Casimir bounds for a Heisenberg magnet in a field on a tree of six sites

Site i has spin sᵢ and spin vector Sᵢ (ħ = 1). Enclose the lowest eigenvalue E₀ of
  (a) H = 5S₁·S₂ + 2S₂·S₃ + S₃·S₄ + 2S₃·S₅ + 5S₅·S₆ − (7/2)Σᵢ Sᵢᶻ, with all spins 1/2
  (b) H = 3S₁·S₂ + S₂·S₃ + S₃·S₄ + S₃·S₅ + 3S₅·S₆ − (5/2)Σᵢ Sᵢᶻ, with all spins 1/2

(a) Giving each term its own lowest eigenvalue, E₀ ≥ −87/4. Larger blocks can do better, and the addition of angular momenta solves some of them.

If the spins of two groups of sites add up to p ≥ q, the scalar product of their spin vectors is at least −q(p + 1). Two groups of sites whose spins add up to p and q have, at total spin S, a scalar product of at least [S(S+1) − p(p+1) − q(q+1)]/2. When a block's field μ equals one of its allowed values of S, S(S+1)/2 − μS is least there. Allowing single bonds to take shares of the field, write H as the sum of the left sides in
  2(−S₁ᶻ) ≥ −1
  (1/2)(−S₃ᶻ) ≥ −1/4
  (5/2)(−S₄ᶻ) ≥ −5/4
  (7/2)S₁·S₂ ≥ −(7/2)·(1/2)·(3/2) = −21/8
  (3/2)[S₁·S₂ − (S₁ + S₂)ᶻ] ≥ (3/2)[(2 − 2·(3/4))/2 − 1] = −9/8
  2[S₂·S₃ − (S₂ + S₃)ᶻ] ≥ 2[(2 − 2·(3/4))/2 − 1] = −3/2
  S₃·S₄ − (S₃ + S₄)ᶻ ≥ (2 − 2·(3/4))/2 − 1 = −3/4
  2S₃·S₅ ≥ −2·(1/2)·(3/2) = −3/2
  (3/2)S₅·S₆ ≥ −(3/2)·(1/2)·(3/2) = −9/8
  (7/2)[S₅·S₆ − (S₅ + S₆)ᶻ] ≥ (7/2)[(2 − 2·(3/4))/2 − 1] = −21/8
The shared terms add up: −2 − 3/2 = −7/2 for S₁ᶻ; −1/2 − 2 − 1 = −7/2 for S₃ᶻ; −5/2 − 1 = −7/2 for S₄ᶻ; 7/2 + 3/2 = 5 for S₁·S₂; −3/2 − 2 = −7/2 for S₂ᶻ; 3/2 + 7/2 = 5 for S₅·S₆. So E₀ ≥ −55/4 = −13.75.

Allowing stars (a site with some of its neighbours), write H as the sum of the left sides in
  (5/2)(−S₄ᶻ) ≥ −5/4
  3[S₁·S₂ − (S₁ + S₂)ᶻ] ≥ 3[(2 − 2·(3/4))/2 − 1] = −9/4
  S₃·S₄ − (S₃ + S₄)ᶻ ≥ −3/4
  (3/2)S₅·S₆ ≥ −9/8
  (3/2)[S₅·S₆ − (S₅ + S₆)ᶻ] ≥ −9/8
  (5/3)S₂·(S₁ + S₃) ≥ −(5/3)·(1/2)·2 = −5/3
  (1/3)[S₂·(S₁ + S₃) − (3/2)(S₁ + S₂ + S₃)ᶻ] ≥ (1/3)[(15/4 − 3/4 − 2)/2 − 9/4] = −7/12
  (2/3)S₅·(S₃ + S₆) ≥ −(2/3)·(1/2)·2 = −2/3
  (4/3)[S₅·(S₃ + S₆) − (3/2)(S₃ + S₅ + S₆)ᶻ] ≥ (4/3)[(15/4 − 3/4 − 2)/2 − 9/4] = −7/3
Here −5/2 − 1 = −7/2 for S₄ᶻ; 3 + 5/3 + 1/3 = 5 for S₁·S₂; −3 − (1/3)·(3/2) = −7/2 for S₁ᶻ, S₂ᶻ; −1 − (1/3)·(3/2) − (4/3)·(3/2) = −7/2 for S₃ᶻ; 3/2 + 3/2 + 2/3 + 4/3 = 5 for S₅·S₆; −3/2 − (4/3)·(3/2) = −7/2 for S₅ᶻ, S₆ᶻ; 5/3 + 1/3 = 2 for S₂·S₃; 2/3 + 4/3 = 2 for S₃·S₅. So E₀ ≥ −47/4 = −11.75.

For an upper bound, take the state with
  the singlets S₁·S₂ = S₅·S₆ = −3/4
  S₃ᶻ = S₄ᶻ = 1/2
A bond between separate factors of the state gives ⟨Sᵢᶻ⟩⟨Sⱼᶻ⟩. This gives ⟨H⟩ = 5·(−3/4) + (1/2)·(1/2) + 5·(−3/4) − 7/2 = −43/4 = −10.75.

Hence −11.75 ≤ E₀ ≤ −10.75, a gap of 9.3% of the trial energy's depth below the spectrum's mean (at 0). Numerically (uncertified) E₀ ≈ −11.1294, so the lower bound has 62% of the slack.

(b) Term by term, E₀ ≥ −57/4.

Allowing single bonds to take shares of the field, write H as the sum of the left sides in
  −S₁ᶻ ≥ −1/2
  (1/2)(−S₃ᶻ) ≥ −1/4
  (3/2)(−S₄ᶻ) ≥ −3/4
  (3/2)S₁·S₂ ≥ −9/8
  (3/2)[S₁·S₂ − (S₁ + S₂)ᶻ] ≥ −9/8
  S₂·S₃ − (S₂ + S₃)ᶻ ≥ −3/4
  S₃·S₄ − (S₃ + S₄)ᶻ ≥ −3/4
  S₃·S₅ ≥ −(1/2)·(3/2) = −3/4
  (1/2)S₅·S₆ ≥ −(1/2)·(1/2)·(3/2) = −3/8
  (5/2)[S₅·S₆ − (S₅ + S₆)ᶻ] ≥ (5/2)[(2 − 2·(3/4))/2 − 1] = −15/8
Here −1 − 3/2 = −5/2 for S₁ᶻ; −1/2 − 1 − 1 = −5/2 for S₃ᶻ; −3/2 − 1 = −5/2 for S₄ᶻ, S₂ᶻ; 3/2 + 3/2 = 3 for S₁·S₂; 1/2 + 5/2 = 3 for S₅·S₆. So E₀ ≥ −33/4 = −8.25.

Allowing stars, write H as the sum of the left sides in
  (3/2)(−S₄ᶻ) ≥ −3/4
  2[S₁·S₂ − (S₁ + S₂)ᶻ] ≥ −3/2
  S₃·S₄ − (S₃ + S₄)ᶻ ≥ −3/4
  (1/2)S₅·S₆ ≥ −3/8
  (3/2)[S₅·S₆ − (S₅ + S₆)ᶻ] ≥ −9/8
  (2/3)S₂·(S₁ + S₃) ≥ −2/3
  (1/3)[S₂·(S₁ + S₃) − (3/2)(S₁ + S₂ + S₃)ᶻ] ≥ −7/12
  (1/3)S₅·(S₃ + S₆) ≥ −(1/3)·(1/2)·2 = −1/3
  (2/3)[S₅·(S₃ + S₆) − (3/2)(S₃ + S₅ + S₆)ᶻ] ≥ (2/3)[(15/4 − 3/4 − 2)/2 − 9/4] = −7/6
Here −3/2 − 1 = −5/2 for S₄ᶻ; 2 + 2/3 + 1/3 = 3 for S₁·S₂; −2 − (1/3)·(3/2) = −5/2 for S₁ᶻ, S₂ᶻ; −1 − (1/3)·(3/2) − (2/3)·(3/2) = −5/2 for S₃ᶻ; 1/2 + 3/2 + 1/3 + 2/3 = 3 for S₅·S₆; −3/2 − (2/3)·(3/2) = −5/2 for S₅ᶻ, S₆ᶻ; 2/3 + 1/3 = 1 for S₂·S₃; 1/3 + 2/3 = 1 for S₃·S₅. So E₀ ≥ −29/4 = −7.25.

For an upper bound, take the state with
  the singlets S₁·S₂ = S₅·S₆ = −3/4
  S₃ᶻ = S₄ᶻ = 1/2
This gives ⟨H⟩ = 3·(−3/4) + (1/2)·(1/2) + 3·(−3/4) − 5/2 = −27/4 = −6.75.

Hence −7.25 ≤ E₀ ≤ −6.75, a gap of 7.4% of the trial energy's depth below the spectrum's mean (at 0). Numerically E₀ ≈ −6.9180, so the lower bound has 66% of the slack.